# Aronszajn's intermediate Hamiltonians, which keep a few squares of a positive perturbation: one N=N bond of isodiazene with its N1–N2 bond stretched to 1.35 Å

Isodiazene (H₂N₂, SMILES [NH2+]=[N-], with its heavy atoms numbered from the left), with its N1–N2 bond stretched from 1.19 to 1.35 Å. We keep 4 electrons in 4 localized RHF/6-31G* orbitals, and freeze the other 12. Filled in the mean field: 1 = σ(N1–N2), 2 = π(N1–N2). Empty: 3 = π*(N1–N2), 4 = σ*(N1–N2). The exchange integrals (pq|pq) listed below are rounded up, to keep the repulsion positive.

H = Σ h_pq E_pq + ½ Σ (pq|rs) (E_pq E_rs − δ_qr E_ps), where E_pq = a†_p↑ a_q↑ + a†_p↓ a_q↓. It is defined by these rounded integrals, in units of 5 millihartree, with h_pq = h_qp and (pq|rs) = (qp|rs) = (rs|pq). Any others are zero.
h11 = −575, h22 = −426, h33 = −342, h44 = −336, h14 = −33, h23 = −21
(11|11) = 162, (11|22) = 114, (11|33) = 111, (11|44) = 146, (22|22) = 112, (22|33) = 92, (22|44) = 107, (33|33) = 126, (33|44) = 119, (44|44) = 146
(12|12) = 12, (13|13) = 5, (14|14) = 37, (23|23) = 24, (24|24) = 6, (34|34) = 8
(11|14) = 5, (11|23) = 2, (22|14) = 16, (22|23) = 17, (33|14) = −17, (33|23) = −17, (44|14) = −5, (44|23) = −3
(12|13) = −1, (12|24) = 4, (12|34) = 7, (13|24) = 4, (13|34) = −3, (14|23) = 23

Proved bounds are rounded outwards, and the gaps between them come from the printed numbers. Means, estimates and other approximate numbers below are rounded one at a time, so a list of them can miss its exact total in the last digit, and one that shows as zero may just be small.

Let E be the lowest energy of 4 electrons in a singlet. The plan is to write H = B + V, where B's spectrum is known and V is positive, and then to keep just enough of V. We use the whole space to decide what to keep. But the proof needs V's action on only a few states, so it also works when there are infinitely many, provided that B has only finitely many levels, and no continuum, below E. Write n1 = E_11, T12 = E_12 + E_21 and so on.

## A trial state

H is small enough to diagonalize numerically, so we use the ground state and its energy to choose a short trial state, allowing up to nine configurations and 30 determinants in all. For an upper bound, mix these configurations, where |2↑↓0⟩ means a†_1↑ a†_1↓ a†_2↑ a†_3↓ acting on the vacuum, and so on:
φ1 = |2200⟩
φ2 = |↑↑↓↓⟩ − 2|↑↓↑↓⟩ + |↑↓↓↑⟩ + |↓↑↑↓⟩ − 2|↓↑↓↑⟩ + |↓↓↑↑⟩
φ3 = |0202⟩
φ4 = |2020⟩
φ5 = |2↑↓0⟩ − |2↓↑0⟩
φ6 = |↑02↓⟩ − |↓02↑⟩
φ7 = |0022⟩
φ8 = |2002⟩
φ9 = |↑20↓⟩ − |↓20↑⟩
The determinant |2200⟩ has the energy −2·575 − 2·426 + 162 + 112 + 4·114 − 2·12 = −1296. By the Slater–Condon rules, the lower triangle of ⟨φi|H + 1296|φj⟩ is
φ1: 0
φ2: 138, 4026
φ3: 37, 96, 446
φ4: 24, 96, 0, 184
φ5: 2, −198, 0, −66, 178
φ6: 0, −234, 0, −118, 84, 914
φ7: 0, 138, 24, 37, 0, −138, 672
φ8: 6, −42, 12, 8, 0, 6, 5, 292
φ9: 0, −24, −20, 0, 78, 48, 0, −8, 504
Take ψ = 200 φ1 − 7 φ2 − 15 φ3 − 30 φ4 − 18 φ5 − 4 φ6 + 3 φ7 − 3 φ8 + 2 φ9. Then ⟨ψ|H + 1296|ψ⟩ = −476722 and ⟨ψ|ψ⟩ = 42419, so E ≤ −1296 − 476722/42419 ≤ −1307.23.

## Choosing the solvable part

Taking V to be the whole repulsion would leave a lowest energy of about −2021, which is far too low. So put only the repulsion of the density's fluctuation into V. That is ½ Σ (pq|rs) δE_pq δE_rs, with each δE measured from its mean in φ1, and an exact Cholesky factorization shows that it is a sum of squares. What it leaves of H is
−1004 − 131 n1 − 51 n2 − 17.5 n3 + 71.5 n4 + 8.5 T14 + 17.5 T23
Squaring a_p ± a_q and its adjoint bounds each ±T_pq by n_p + n_q, by 4 − n_p − n_q, and so by 2. Use the first if φ1 has fewer than two electrons in p and q, the second if it has more, and otherwise 2. Putting those squares into V too leaves
B = −1056 − 131 n1 − 51 n2 − 17.5 n3 + 71.5 n4

From here on, measure energies from −1296, so that the upper bound from ψ is −11.23. With the occupations written in a row, the lowest of B's 20 singlet levels are
−124 for 2200, −90.5 for 2110, −57 for 2020, −10.5 for 1210, −1.5 for 2101, 23 for 1120
Each square that we keep will have rank one, so adding it to B can lift only one level past a given energy. So a tight bound needs a square for each level of B below E. If no level lies between E and the energy of ψ, that is three squares.

## Keeping one square

Since V = H − B is positive, the Cauchy–Schwarz inequality gives V ≥ V|ψ⟩⟨ψ|V/⟨ψ|V|ψ⟩. More generally, for several states u,
V ≥ Σ V|u_j⟩ (S⁻¹)_jk ⟨u_k|V, with S_jk = ⟨u_j|V|u_k⟩,
because the difference is (1 − R)† V (1 − R), for R = Σ |u_j⟩ (S⁻¹)_jk ⟨u_k|V. Call B plus the right-hand side H′. It acts on each u just as H does, so it is best to start with a good trial state.
For the normalized ψ, V has a mean of about 105.0, and Vψ has a length of about 113.0, with 93% of its weight on 2200, 3.3% on 0202 and 1.7% on 1111, leaving out any smaller parts.

The lowest levels of H′ are now about −90.89, −57.58 and −11.72. In its lowest state, the part of V that has been left out has a mean of about 178.30.

## The second square

Let w be the lowest state of H′, normalized, and V′ the part of V that is left out. Adding a state χ to the u raises the energy of w by ⟨χ|V′|w⟩²/⟨χ|V′|χ⟩, but the lowest level can't rise past the present second one. For each new square, we evaluate that formula for every configuration of up to six determinants that the u don't already span. The leading candidates are those in the top three, either by that formula or by their weight in w. Here are the leading candidates out of 20 configurations, with computed values.

|2200⟩: weight 0.016 in w, raises its energy by 16.50, new lowest level −87.35
|2↑↓0⟩ − |2↓↑0⟩: weight 0.983 in w, raises its energy by 178.10, new lowest level −60.51
|2020⟩: weight 0.000 in w, raises its energy by 7.05, new lowest level −90.08
|↑20↓⟩ − |↓20↑⟩: weight 0.000 in w, raises its energy by 8.69, new lowest level −86.74

Take χ1 = |2↑↓0⟩ − |2↓↑0⟩. For the normalized χ1, V has a mean of about 179.5, and Vχ1 has a length of about 202.2, with 79% of its weight on 2110, 5.3% on 2020, 4.4% on 1111 and 4.3% on 1021, leaving out any smaller parts.

The lowest levels of H′ are now about −60.51, −11.72 and −10.50. In its lowest state, the part of V that has been left out has a mean of about 213.40.

## The third square

|2200⟩: weight 0.032 in w, raises its energy by 118.69, new lowest level −11.72
|2020⟩: weight 0.877 in w, raises its energy by 213.11, new lowest level −11.72
|↑20↓⟩ − |↓20↑⟩: weight 0.000 in w, raises its energy by 0.27, new lowest level −60.39
|↑02↓⟩ − |↓02↑⟩: weight 0.000 in w, raises its energy by 17.74, new lowest level −53.67

Take χ2 = |2020⟩. For the normalized χ2, V has a mean of about 241.0, and Vχ2 has a length of about 266.5, with 82% of its weight on 2020, 9.8% on 1021, 3.1% on 2110 and 2.3% on 1111, leaving out any smaller parts.

The lowest levels of H′ are now about −11.72, −10.50 and −1.50. In its lowest state, the part of V that has been left out has a mean of about 0.68.
The lowest level is now within about 12% of the upper bound, which is our rule for stopping.

## Proving the bound

Completing squares in two different orders shows that the number of levels of H′ below L is the number of levels of B below L, less the number of negative eigenvalues of the Weinstein–Aronszajn matrix
W_jk = S_jk + ⟨u_j|V (B − L)⁻¹ V|u_k⟩.
Take L = −11.73, which has three levels of B below it. With the states as written, and not normalized, the lower triangle of W is about
ψ: −582
χ1: −98.5, −461
χ2: 477, 387, −1011
Gaussian elimination in exact arithmetic, on the unrounded matrix, gives pivots of about −582, −445 and −411, of which three are negative. So H′ has no level below L, and E ≥ −1296 − 11.73 = −1307.73.

## Result

So −1307.73 ≤ E ≤ −1307.23 is proved for this Hamiltonian. The window is 0.50 wide (about 2.5 millihartree), against the 11.23 by which the upper bound lies below the mean-field determinant. Diagonalizing in floating point gives E ≈ −1307.45, which isn't part of the proof.

# The same method for 4 electrons in 5 orbitals of the molecule C=C=CS with its C2–C3 bond stretched to 1.55 Å

The molecule C₃H₄S (SMILES C=C=CS, with its heavy atoms numbered from the left), with its C2–C3 bond stretched from 1.29 to 1.55 Å. Its heavy atoms lie in the xy plane. Bond lengths in Å: C1–C2 1.30. We keep 4 electrons in 5 localized RHF/6-31G orbitals, and freeze the other 34. Filled in the mean field: 1 = σ(C1–C2), 2 = π(C1–C2). Empty: 3 = πz*(C2–C3), 4 = π*(C1–C2), 5 = σ*(C1–C2). The exchange integrals (pq|pq) listed below are rounded up, to keep the repulsion positive.

H = Σ h_pq E_pq + ½ Σ (pq|rs) (E_pq E_rs − δ_qr E_ps), where E_pq = a†_p↑ a_q↑ + a†_p↓ a_q↓. It is defined by these rounded integrals, in millihartree, with h_pq = h_qp and (pq|rs) = (qp|rs) = (rs|pq). Any others are zero.
h11 = −2692, h22 = −1837, h33 = −1266, h44 = −1568, h55 = −1290, h14 = −2, h15 = 15, h24 = 19, h25 = 2, h45 = −1
(11|11) = 755, (11|22) = 519, (11|33) = 414, (11|44) = 526, (11|55) = 693, (22|22) = 457, (22|33) = 345, (22|44) = 471, (22|55) = 509, (33|33) = 472, (33|44) = 376, (33|55) = 408, (44|44) = 509, (44|55) = 538, (55|55) = 690
(12|12) = 69, (13|13) = 31, (14|14) = 29, (15|15) = 143, (23|23) = 9, (24|24) = 141, (25|25) = 30, (34|34) = 12, (35|35) = 27, (45|45) = 45
(11|14) = 1, (11|15) = −16, (11|24) = −15, (11|25) = −1, (22|24) = 2, (22|25) = −1, (33|15) = −76, (33|24) = −86, (33|45) = −1, (44|12) = 1, (44|15) = −11, (44|24) = −11, (44|25) = −1, (55|14) = 1, (55|15) = 2, (55|24) = 3, (55|25) = −1
(12|14) = −9, (12|15) = −1, (12|24) = −2, (12|25) = −1, (12|45) = 51, (13|23) = 1, (13|35) = −26, (14|24) = 1, (14|25) = 28, (14|45) = −7, (15|24) = 108, (15|45) = 1, (23|34) = −8

Let E be the lowest energy of 4 electrons in a singlet.

## A trial state

H is small enough to diagonalize numerically, so we use the ground state and its energy to choose a short trial state, allowing up to nine configurations and 30 determinants in all. For an upper bound, mix these configurations, where |↑↓0↑↓⟩ means a†_1↑ a†_2↓ a†_4↑ a†_5↓ acting on the vacuum, and so on:
φ1 = |22000⟩
φ2 = |20020⟩
φ3 = |↑↑0↓↓⟩ − 2|↑↓0↑↓⟩ + |↑↓0↓↑⟩ + |↓↑0↑↓⟩ − 2|↓↑0↓↑⟩ + |↓↓0↑↑⟩
φ4 = |02002⟩
φ5 = |00022⟩
φ6 = |02200⟩
φ7 = |20002⟩
φ8 = |02020⟩
The determinant |22000⟩ has the energy −2·2692 − 2·1837 + 755 + 457 + 4·519 − 2·69 = −5908. By the Slater–Condon rules, the lower triangle of ⟨φi|H + 5908|φj⟩ is
φ1: 0
φ2: 141, 698
φ3: 648, 342, 23004
φ4: 143, 0, 342, 2777
φ5: 0, 143, 648, 141, 3453
φ6: 31, 0, 0, 27, 0, 1993
φ7: 30, 45, −306, 69, 29, 0, 1875
φ8: 29, 69, −306, 45, 30, 12, 0, 1666
Take ψ = 200 φ1 − 36 φ2 − 5 φ3 − 10 φ4 + 3 φ5 − 3 φ6 − 3 φ7 − 3 φ8. Then ⟨ψ|H + 5908|ψ⟩ = −2055699 and ⟨ψ|ψ⟩ = 41732, so E ≤ −5908 − 2055699/41732 ≤ −5957.2.

## Choosing the solvable part

Taking V to be the whole repulsion would leave a lowest energy of about −9061, which is far too low. So put only the repulsion of the density's fluctuation into V. That is ½ Σ (pq|rs) δE_pq δE_rs, with each δE measured from its mean in φ1, and an exact Cholesky factorization shows that it is a sum of squares. What it leaves of H is
−4500 − 657.5 n1 − 238 n2 − 23.5 n3 + 58 n4 + 646.5 n5 − T12 + 7 T15 + 6 T24 − 0.5 T25 − T45
Squaring a_p ± a_q and its adjoint bounds each ±T_pq by n_p + n_q, by 4 − n_p − n_q, and so by 2. Use the first if φ1 has fewer than two electrons in p and q, the second if it has more, and otherwise 2. Putting those squares into V too leaves
B = −4531 − 656.5 n1 − 237 n2 − 23.5 n3 + 57 n4 + 645.5 n5

From here on, measure energies from −5908, so that the upper bound from ψ is −49.2. With the occupations written in a row, the lowest of B's 50 singlet levels are
−410 for 22000, −196.5 for 21100, −116 for 21010, 17 for 20200, 97.5 for 20110, 178 for 20020
Each square that we keep will have rank one, so adding it to B can lift only one level past a given energy. So a tight bound needs a square for each level of B below E. If no level lies between E and the energy of ψ, that is three squares.

## Keeping one square

For the normalized ψ, V has a mean of about 323, and Vψ has a length of about 387, with 83% of its weight on 22000, 7.3% on 11011 and 7.1% on 02002, leaving out any smaller parts.

The lowest levels of H′ are now about −196.5, −116.2 and −49.6. In its lowest state, the part of V that has been left out has a mean of about 492.5.

## The second square

Here are the leading candidates out of 50 configurations, with computed values.

|22000⟩: weight 0.000 in w, raises its energy by 0.0, new lowest level −196.5
|2↑↓00⟩ − |2↓↑00⟩: weight 1.000 in w, raises its energy by 492.5, new lowest level −116.2
|2↑0↓0⟩ − |2↓0↑0⟩: weight 0.000 in w, raises its energy by 0.0, new lowest level −196.5
|20↑↓0⟩ − |20↓↑0⟩: weight 0.000 in w, raises its energy by 16.6, new lowest level −190.9
|0↑↓02⟩ − |0↓↑02⟩: weight 0.000 in w, raises its energy by 32.0, new lowest level −171.4

Take χ1 = |2↑↓00⟩ − |2↓↑00⟩. For the normalized χ1, V has a mean of about 493, and Vχ1 has a length of about 549, with 81% of its weight on 21100, 6.8% on 01102, 6.3% on 10111 and 3.1% on 20110, leaving out any smaller parts.

The lowest levels of H′ are now about −116.2, −49.6 and 17.5. In its lowest state, the part of V that has been left out has a mean of about 591.7.

## The third square

|22000⟩: weight 0.004 in w, raises its energy by 1.0, new lowest level −115.8
|2↑0↓0⟩ − |2↓0↑0⟩: weight 0.996 in w, raises its energy by 591.7, new lowest level −49.9
|20020⟩: weight 0.000 in w, raises its energy by 0.9, new lowest level −115.9
|↑200↓⟩ − |↓200↑⟩: weight 0.000 in w, raises its energy by 44.4, new lowest level −89.7
|↑002↓⟩ − |↓002↑⟩: weight 0.000 in w, raises its energy by 49.7, new lowest level −83.2

Take χ2 = |2↑0↓0⟩ − |2↓0↑0⟩. For the normalized χ2, V has a mean of about 594, and Vχ2 has a length of about 662, with 81% of its weight on 21010, 8.1% on 10021, 6.2% on 12001 and 4.7% on 01012, leaving out any smaller parts.

The lowest levels of H′ are now about −49.9, 17.4 and 72.9. In its lowest state, the part of V that has been left out has a mean of about 5.2.
The lowest level is now within about 12% of the upper bound, which is our rule for stopping.

## Proving the bound

Take L = −49.9, which has three levels of B below it. With the states as written, and not normalized, the lower triangle of W is about
ψ: −13925
χ1: 0, −2139
χ2: −11091, 0, −9359
Gaussian elimination in exact arithmetic, on the unrounded matrix, gives pivots of about −13925, −2139 and −525, of which three are negative. So H′ has no level below L, and E ≥ −5908 − 49.9 = −5957.9.

## Result

So −5957.9 ≤ E ≤ −5957.2 is proved for this Hamiltonian. The window is 0.7 millihartree wide, against the 49.2 by which the upper bound lies below the mean-field determinant. Diagonalizing in floating point gives E ≈ −5957.4, which isn't part of the proof.

# The same method for one C=C bond and one empty orbital of the molecule C=C=CS with its C2–C3 bond stretched to 2.25 Å

The molecule C₃H₄S (SMILES C=C=CS, with its heavy atoms numbered from the left), with its C2–C3 bond stretched from 1.29 to 2.25 Å. Its heavy atoms lie in the xy plane. Bond lengths in Å: C1–C2 1.29. We keep 4 electrons in 5 localized RHF/6-31G orbitals, and freeze the other 34. Filled in the mean field: 1 = σ(C1–C2), 2 = π(C1–C2). Empty: 3 = pz(C2), 4 = π*(C1–C2), 5 = σ*(C1–C2). The exchange integrals (pq|pq) listed below are rounded up, to keep the repulsion positive.

H = Σ h_pq E_pq + ½ Σ (pq|rs) (E_pq E_rs − δ_qr E_ps), where E_pq = a†_p↑ a_q↑ + a†_p↓ a_q↓. It is defined by these rounded integrals, in units of 5 millihartree, with h_pq = h_qp and (pq|rs) = (qp|rs) = (rs|pq). Any others are zero.
h11 = −551, h22 = −376, h33 = −321, h44 = −323, h55 = −265, h15 = 1, h24 = 1
(11|11) = 154, (11|22) = 104, (11|33) = 99, (11|44) = 105, (11|55) = 138, (22|22) = 92, (22|33) = 80, (22|44) = 94, (22|55) = 101, (33|33) = 107, (33|44) = 87, (33|55) = 98, (44|44) = 101, (44|55) = 106, (55|55) = 134
(12|12) = 14, (13|13) = 8, (14|14) = 6, (15|15) = 29, (23|23) = 3, (24|24) = 29, (25|25) = 6, (34|34) = 4, (35|35) = 7, (45|45) = 9
(11|15) = −2, (11|24) = −1, (22|24) = 1, (33|15) = −19, (33|24) = −20, (44|15) = −2, (44|24) = −2, (55|15) = −1
(12|14) = −1, (12|45) = 10, (13|35) = −6, (14|25) = 5, (14|45) = −1, (15|24) = 22, (23|34) = −3

Let E be the lowest energy of 4 electrons in a singlet.

## A trial state

H is small enough to diagonalize numerically, so we use the ground state and its energy to choose a short trial state, allowing up to nine configurations and 30 determinants in all. For an upper bound, mix these configurations, where |2↑0↓0⟩ means a†_1↑ a†_1↓ a†_2↑ a†_4↓ acting on the vacuum, and so on:
φ1 = |22000⟩
φ2 = |20020⟩
φ3 = |↑↑0↓↓⟩ − 2|↑↓0↑↓⟩ + |↑↓0↓↑⟩ + |↓↑0↑↓⟩ − 2|↓↑0↓↑⟩ + |↓↓0↑↑⟩
φ4 = |02002⟩
φ5 = |02200⟩
φ6 = |00022⟩
φ7 = |20002⟩
φ8 = |02020⟩
φ9 = |2↑0↓0⟩ − |2↓0↑0⟩
The determinant |22000⟩ has the energy −2·551 − 2·376 + 154 + 92 + 4·104 − 2·14 = −1220. By the Slater–Condon rules, the lower triangle of ⟨φi|H + 1220|φj⟩ is
φ1: 0
φ2: 29, 135
φ3: 132, 72, 4578
φ4: 29, 0, 72, 556
φ5: 8, 0, 0, 7, 339
φ6: 0, 29, 132, 29, 0, 685
φ7: 6, 9, −60, 14, 0, 6, 370
φ8: 6, 14, −60, 9, 4, 6, 0, 333
φ9: 2, −4, −18, 0, 0, 0, 0, 2, 188
Take ψ = 200 φ1 − 38 φ2 − 5 φ3 − 10 φ4 − 4 φ5 + 3 φ6 − 3 φ7 − 3 φ8 − 3 φ9. Then ⟨ψ|H + 1220|ψ⟩ = −441506 and ⟨ψ|ψ⟩ = 41905, so E ≤ −1220 − 441506/41905 ≤ −1230.53.

## Choosing the solvable part

Taking V to be the whole repulsion would leave a lowest energy of about −1854, which is far too low. So put only the repulsion of the density's fluctuation into V. That is ½ Σ (pq|rs) δE_pq δE_rs, with each δE measured from its mean in φ1, and an exact Cholesky factorization shows that it is a sum of squares. What it leaves of H is
−908 − 140.5 n1 − 56 n2 − 27.5 n3 + 0.5 n4 + 120.5 n5 + 2 T15 + 3.5 T24
Squaring a_p ± a_q and its adjoint bounds each ±T_pq by n_p + n_q, by 4 − n_p − n_q, and so by 2. Use the first if φ1 has fewer than two electrons in p and q, the second if it has more, and otherwise 2. Putting those squares into V too leaves
B = −919 − 140.5 n1 − 56 n2 − 27.5 n3 + 0.5 n4 + 120.5 n5

From here on, measure energies from −1220, so that the upper bound from ψ is −10.53. With the occupations written in a row, the lowest of B's 50 singlet levels are
−92 for 22000, −63.5 for 21100, −35.5 for 21010, −35 for 20200, −7 for 20110, 21 for 20020, 21 for 12100
Each square that we keep will have rank one, so adding it to B can lift only one level past a given energy. So a tight bound needs a square for each level of B below E. If no level lies between E and the energy of ψ, that is four squares.

## Keeping one square

For the normalized ψ, V has a mean of about 73.7, and Vψ has a length of about 85.4, with 87% of its weight on 22000, 5.7% on 11011 and 5.7% on 02002, leaving out any smaller parts.

The lowest levels of H′ are now about −63.50, −35.51 and −35.10. In its lowest state, the part of V that has been left out has a mean of about 105.50.

## The second square

Here are the leading candidates out of 50 configurations, with computed values.

|22000⟩: weight 0.000 in w, raises its energy by 0.00, new lowest level −63.50
|2↑↓00⟩ − |2↓↑00⟩: weight 1.000 in w, raises its energy by 105.50, new lowest level −35.51
|2↑0↓0⟩ − |2↓0↑0⟩: weight 0.000 in w, raises its energy by 0.00, new lowest level −63.50
|20↑↓0⟩ − |20↓↑0⟩: weight 0.000 in w, raises its energy by 4.41, new lowest level −62.14
|0↑↓02⟩ − |0↓↑02⟩: weight 0.000 in w, raises its energy by 6.16, new lowest level −58.78

Take χ1 = |2↑↓00⟩ − |2↓↑00⟩. For the normalized χ1, V has a mean of about 105.5, and Vχ1 has a length of about 118.2, with 80% of its weight on 21100, 6.0% on 01102, 5.7% on 10111 and 4.5% on 11101, leaving out any smaller parts.

The lowest levels of H′ are now about −35.51, −35.10 and −12.13. In its lowest state, the part of V that has been left out has a mean of about 130.19.

## The third square

|22000⟩: weight 0.001 in w, raises its energy by 0.62, new lowest level −35.32
|2↑0↓0⟩ − |2↓0↑0⟩: weight 0.995 in w, raises its energy by 129.54, new lowest level −35.10
|20200⟩: weight 0.004 in w, raises its energy by 1.31, new lowest level −35.51
|↑200↓⟩ − |↓200↑⟩: weight 0.000 in w, raises its energy by 8.73, new lowest level −35.11
|↑002↓⟩ − |↓002↑⟩: weight 0.000 in w, raises its energy by 10.03, new lowest level −35.11

Take χ2 = |2↑0↓0⟩ − |2↓0↑0⟩. For the normalized χ2, V has a mean of about 129.5, and Vχ2 has a length of about 142.8, with 82% of its weight on 21010, 7.5% on 10021, 5.7% on 12001 and 4.1% on 01012, leaving out any smaller parts.

The lowest levels of H′ are now about −35.10, −12.13 and −10.47. In its lowest state, the part of V that has been left out has a mean of about 150.65.

## The fourth square

|22000⟩: weight 0.006 in w, raises its energy by 0.09, new lowest level −35.07
|20200⟩: weight 0.993 in w, raises its energy by 150.64, new lowest level −12.13
|20020⟩: weight 0.000 in w, raises its energy by 0.06, new lowest level −35.08
|↑020↓⟩ − |↓020↑⟩: weight 0.000 in w, raises its energy by 11.44, new lowest level −28.66
|00202⟩: weight 0.000 in w, raises its energy by 4.63, new lowest level −31.79

Take χ3 = |20200⟩. For the normalized χ3, V has a mean of about 152.0, and Vχ3 has a length of about 162.6, with 87% of its weight on 20200, 8.2% on 10201 and 3.2% on 00202, leaving out any smaller parts.

The lowest levels of H′ are now about −12.13, −10.65 and 21.00. In its lowest state, the part of V that has been left out has a mean of about 96.28.

## The fifth square

|20↑↓0⟩ − |20↓↑0⟩: weight 0.826 in w, raises its energy by 96.08, new lowest level −10.65
|↑↓↑0↓⟩ − |↑↓↓0↑⟩ − |↓↑↑0↓⟩ + |↓↑↓0↑⟩: weight 0.000 in w, raises its energy by 0.00, new lowest level −12.13
2|↑↑↓0↓⟩ − |↑↓↑0↓⟩ − |↑↓↓0↑⟩ − |↓↑↑0↓⟩ − |↓↑↓0↑⟩ + 2|↓↓↑0↑⟩: weight 0.000 in w, raises its energy by 4.48, new lowest level −10.65
|00↑↓2⟩ − |00↓↑2⟩: weight 0.000 in w, raises its energy by 5.24, new lowest level −10.65

Take χ4 = |20↑↓0⟩ − |20↓↑0⟩. For the normalized χ4, V has a mean of about 120.0, and Vχ4 has a length of about 132.0, with 83% of its weight on 20110, 4.8% on 00112, 4.2% on 11101 and 4.1% on 10111, leaving out any smaller parts.

The lowest levels of H′ are now about −10.65, 21.00 and 22.27. In its lowest state, the part of V that has been left out has a mean of about 0.08.
The lowest level is now within about 12% of the upper bound, which is our rule for stopping.

## Proving the bound

Take L = −10.65, which has four levels of B below it. With the states as written, and not normalized, the lower triangle of W is about
ψ: −7717.7
χ1: 0, 95.676
χ2: −39.259, 0, −1064.3
χ3: −2449.6, 0, 62.063, −784.58
χ4: 0, −1476.1, 0, 0, 8128.3
Gaussian elimination in exact arithmetic, on the unrounded matrix, gives pivots of about −7718, 96, −1064, −1.8 and −14647, of which four are negative. So H′ has no level below L, and E ≥ −1220 − 10.65 = −1230.65.

## Result

So −1230.65 ≤ E ≤ −1230.53 is proved for this Hamiltonian. The window is 0.12 wide (about 0.60 millihartree), against the 10.53 by which the upper bound lies below the mean-field determinant. Diagonalizing in floating point gives E ≈ −1230.61, which isn't part of the proof.